An exciton in a dielectric quantum well

Both carriers lie in the midplane of a slab of width L = 1, with 4 times its surroundings' permittivity, so v = 1/r + 2Σ 0.6ⁿ/√(r² + n²) over n ≥ 1. In excitonic units the relative motion in the continuum plane has H = −½∇² + V, with V = −v. Enclose E, the second level with angular momentum m = 0.

Bounds are rounded outwards (lower ones down, upper ones up), and coefficients so as to lower each tangent and raise the parabola. Gaps and percentages come from the printed numbers.

Near 0, v ≈ 1/r + 1.833, and far out v ≈ 4/r − 15/r³. Since V ≥ −4/r, the Coulomb level with one node, n = 3/2, gives E ≥ −4²/(2·1.5²) = −32/9. V is convex in 1/r, so it lies above its tangent at r = 1.3, −0.711 − 1.753/r. Hence E ≥ −0.711 − 1.753²/(2·1.5²) ≥ −1.394. V is concave in r², so it lies below the parabola −1.462 + 0.0388r² that touches at r = 3.3. Its frequency is ω = √0.0776, so E ≤ −1.462 + 3ω ≤ −0.626.

Some values, each from the unrounded v:
r | r·v | V | tangent | parabola
0.07 | 1.13 | −16.1 | −25.8 | −1.46
0.2 | 1.36 | −6.81 | −9.48 | −1.46
0.5 | 1.85 | −3.69 | −4.22 | −1.45
1 | 2.43 | −2.43 | −2.46 | −1.42
2 | 3.06 | −1.53 | −1.59 | −1.31
3 | 3.37 | −1.12 | −1.30 | −1.11
5 | 3.66 | −0.732 | −1.06 | −0.492
10 | 3.88 | −0.388 | −0.886 | 2.42

Temple's E ≥ ⟨H⟩ − variance/(ρ − ⟨H⟩) needs a floor ρ under all but two levels of m = 0. The tangent at r = 2.5, with n = 5/2, gives −0.304 − 2.479²/(2·2.5²) ≥ −0.796. That is used as ρ.

Lehmann's and Ritz's bounds from (1 + (α − 2)r)exp(−αr), with a geometric sequence of α chosen afresh in each row. The moments (uncertified) are Ritz's, and the variance is that of the mixture with the highest Temple bound. Gaps are relative to the binding at the best upper bound.
functions | first α | ratio | ⟨r⟩ | ⟨v⟩ | variance | lower | upper | gap/binding | seconds, given the α
2 | 1.2 | 2 | 2.27 | 1.78 | 0.0015 | −1.1519 | −1.1475 | 0.0038 | 0.2
3 | 1.4 | 1.2 | 2.19 | 1.83 | 2.3e-4 | −1.14963 | −1.14909 | 4.7e-4 | 0.05
4 | 0.7 | 1.5 | 2.18 | 1.83 | 1.6e-4 | −1.14945 | −1.14908 | 3.2e-4 | 0.05
6 | 0.9 | 1.2 | 2.18 | 1.83 | 9.8e-7 | −1.1491654 | −1.1491626 | 2.4e-6 | 0.06
9 | 1 | 1.2 | 2.18 | 1.83 | 5.4e-9 | −1.149162832 | −1.149162817 | 1.3e-8 | 0.09

So −1.149162832 ≤ E ≤ −1.149162817. Half of the variance comes from r < 1.8 with two functions, and from r < 3.9 with 9. Relative to the binding energy, the earlier lower bounds fall short of the best upper one by 209% (Coulomb) and 21% (tangent).

Varying L:
L | tangent | parabola | lower | upper
0.35 | −2.233 | −0.798 | −1.6833 | −1.6832
0.7 | −1.665 | −0.694 | −1.3228 | −1.3227
1 | −1.394 | −0.626 | −1.1492 | −1.1491
1.4 | −1.167 | −0.556 | −0.9961 | −0.9960
2.8 | −0.788 | −0.414 | −0.7214 | −0.7213